Eight neutrons in the 0i13/2 shell with a Gaussian force: bounds on the lowest I = 17 level

Eight neutrons occupy one j = 13/2 orbit, a finite basis of 14 states, as in the simplest model of ¹⁹⁰Pb on a ¹⁸²Pb core. In MeV,
H = −2 n₀ − 1.19 n₂ − 0.64 n₄ − 0.39 n₆ − 0.27 n₈ − 0.19 n₁₀ − 0.16 n₁₂,
where n_J counts the pairs of angular momentum J = 0, 2, …, 12. The pair energies come, scaled and rounded, from an attraction ∝ exp(−r²/μ²) that acts only in even partial waves, with μ = 1 in units of the oscillator length. Bound E, the lowest of the three levels with total spin I = 17.

Bounds are rounded outwards (lower ones down, upper ones up), and the certificate's collected terms down. Gaps and percentages come from the printed numbers.

⟨H⟩ depends only on the mean n_J ≥ 0, so minimizing it under any conditions that every state obeys bounds E from below. There are 8·7/2 = 28 pairs, so E ≥ 28·(−2) = −56. Written as a sum over pairs, I² fixes X = 6 n₂ + 20 n₄ + 42 n₆ + 72 n₈ + 110 n₁₀ + 156 n₁₂ at I(I + 1) + 8·6·j(j + 1) = 306 + 2340 = 2646. These sum rules give −24.80, at n₀ = 287/26 and n₁₂ = 441/26.

The square of the rank-k multipole operator (k = 2, …, 13) can't be negative. Recoupled into pairs, it is G_k = 8 + 2 Σ R_k(J) n_J ≥ 0, with R_k(J) = −14{13/2 13/2 J; 13/2 13/2 k} (a 6j symbol). The six holes form pairs too. In a channel of w = 2J + 1 states, reordering the operators counts h_J = n_J + w(1 − 2·8/14) ≥ 0 of them, so n₀ ≥ 1/7, n₂ ≥ 5/7, n₄ ≥ 9/7, n₆ ≥ 13/7, n₈ ≥ 17/7, n₁₀ ≥ 3 and n₁₂ ≥ 25/7. With v particles unpaired (the seniority), the quasi-spin Casimir gives n₀ = (8 − v)(8 − v)/28. The levels divide into 1 with v = 4 and 2 with v = 6, so n₀ ≤ 4/7.

Of these 20 inequalities the minimum violates twelve. Each step imposes the violated one that raises the bound most. Only the closest runners-up are named, and bounds come from the unrounded minima.
1. G₁₃ ≈ 8 − 2 n₀ − 1.3 n₂ − 0.4673 n₄ − 0.0885 n₆ − 0.008 n₈ − 0.0003 n₁₀ − 3×10⁻⁶ n₁₂ is −14.1 there. Imposing G₁₃ ≥ 0 gives E ≥ −13.37, at n₀ ≈ 3.55, n₆ ≈ 10.25 and n₁₂ ≈ 14.20. In its place, G₃ (which was −26) would give −13.78, n₀ ≤ 4/7 would give −16.75 and G₅ (which was −28) would give −16.94.
2. Imposing n₀ ≤ 4/7 gives E ≥ −12.27, at n₀ = 4/7, n₂ ≈ 4.72, n₆ ≈ 8.11 and n₁₂ ≈ 14.60. In its place, G₁₁ (which was −7.5) would give −12.91, G₅ (which was −10) would give −13.05 and n₂ ≥ 5/7 would give −13.20.
3. G₃ = 8 − (48620 n₀ + 31603 n₂ + 2105 n₄ − 19994 n₆ − 16654 n₈ + 10725 n₁₀ + 17303 n₁₂)/24310 is −3.00 there. Imposing G₃ ≥ 0 gives E ≥ −11.59, at n₀ = 4/7, n₂ ≈ 4.70, n₈ ≈ 11.05 and n₁₂ ≈ 11.68. In its place, G₄ (which was −7.0) would give −12.13.
4. G₅ = 8 − (184756 n₀ + 39083 n₂ − 81415 n₄ − 2886 n₆ + 64614 n₈ − 60159 n₁₀ + 73931 n₁₂)/92378 is −12.2 there. Imposing G₅ ≥ 0 gives E ≥ −10.69, at n₀ = 4/7, n₂ ≈ 0.971, n₄ ≈ 5.63, n₆ ≈ 6.34 and n₁₂ ≈ 14.50. In its place, n₁₀ ≥ 3 would give −11.10.
5. Imposing n₈ ≥ 17/7 gives E ≥ −10.55, at n₀ = 4/7, n₂ ≈ 0.575, n₄ ≈ 7.02, n₆ ≈ 3.41, n₈ = 17/7 and n₁₂ ≈ 14.00. In its place, G₄ (which was −12) would give −10.58.
6. G₄ = 8 + (7956 n₀ + 3519 n₂ − 2263 n₄ − 3006 n₆ + 1494 n₈ + 2349 n₁₀ − 3861 n₁₂)/3978 is −9.59 there. Imposing G₄ ≥ 0 gives E ≥ −10.52, at n₀ = 4/7, n₂ ≈ 2.61, n₄ ≈ 1.19, n₆ ≈ 5.69, n₈ = 17/7, n₁₀ ≈ 4.91 and n₁₂ ≈ 10.59. In its place, n₁₀ ≥ 3 would give −10.53.
7. Imposing n₄ ≥ 9/7 gives E ≥ −10.52, at n₀ = 4/7, n₂ ≈ 2.58, n₄ = 9/7, n₆ ≈ 5.58, n₈ ≈ 2.51, n₁₀ ≈ 4.87 and n₁₂ ≈ 10.61.
Now all 20 hold, and G₁₃ and n₈ ≥ 17/7 are no longer tight. For a certificate, subtract the conditions with rounded multipliers, collect terms, and give all 28 pairs the lowest coefficient:
H ≥ H − 0.4613 (4/7 − n₀) − 0.2711 G₃ − 0.09882 G₅ − 0.03187 G₄ − 0.04827 h₄ − 0.006446 (X − 2646)
≥ 13.6402 − 0.8626 n₀ − 0.8627 n₂ − 0.8627 n₄ − 0.8628 n₆ − 0.8627 n₈ − 0.8627 n₁₀ − 0.8626 n₁₂
≥ 13.6402 − 28·0.8628 ≥ −10.52.
Leaving out one group at a time, the linear program falls to −13.15 without the odd-rank G_k, to −10.84 without seniority, to −10.55 without the hole pairs and to −10.53 without the even-rank G_k.

Trial states in this sector bound E from above. One of greatest G₂, with n_J ≈ 0.44, 0.99, 3.06, 3.57, 4.69, 6.25, 9.00, gives E ≤ −9.30. The best I = 17 vector in 14 determinants (9 ms), with n_J ≈ 0.57, 1.00, 2.66, 3.56, 5.10, 6.26, 8.86, gives E ≤ −9.39. (The state of seniority 4 does as well, to two decimals.) The best vector's excess of 1.13 MeV over −10.52 comes from the certificate's terms (multiplier times value in the unrounded state), led by 0.2711·2.68 for G₃ (64%), 0.09882·2.32 for G₅ (20%), 0.03187·2.84 for G₄ (8%) and 0.04827·1.37 for h₄ (6%). The other 2% is rounding and smaller terms.

For O of the form a†a†a† (T1) or a†a†a (T2), the three-body terms of O†O + OO† ≥ 0 cancel, which leaves 34 matrix conditions on the n_J, of size ≤ 7. Step 7 violates 17, above all T2 at rank 7/2. That one implies −77 n₀ − 5 n₂ + 54 n₄ + 14 n₆ + 30 n₈ + 86 n₁₀ − 80 n₁₂ ≥ 0, where step 7 has −264, and this cut alone gives −10.35. With all 34, a minimum (uncertified) has n_J ≈ 0.57, 1.84, 2.29, 3.38, 4.46, 6.20, 9.26.
conditions | E ≥ | gap | time
sum rules | −24.80 | 838% | <1 ms
linear program | −10.52 | 61% | 2 ms
+ T1 | −10.44 | 57% | 30 ms
+ T2 | −9.99 | 33% | 60 ms
Gaps to the upper bound are shares of the 1.84 MeV spread of the pair energies. So −9.99 ≤ E ≤ −9.39 MeV, with the lower bound from the T2 row, whose own certificate isn't printed.

Adding ⟨H⟩ ≤ −9.39 and extremizing each n_J encloses its mean in the true lowest state.
J | linear program | + T1, T2
0 | 0.14 to 0.58 | 0.14 to 0.58
2 | 0.71 to 3.35 | 0.71 to 2.40
4 | 1.28 to 5.63 | 1.30 to 3.87
6 | 1.85 to 6.49 | 2.48 to 5.15
8 | 2.42 to 8.11 | 3.74 to 6.37
10 | 3.33 to 11.25 | 5.56 to 8.64
12 | 6.25 to 11.04 | 7.41 to 9.52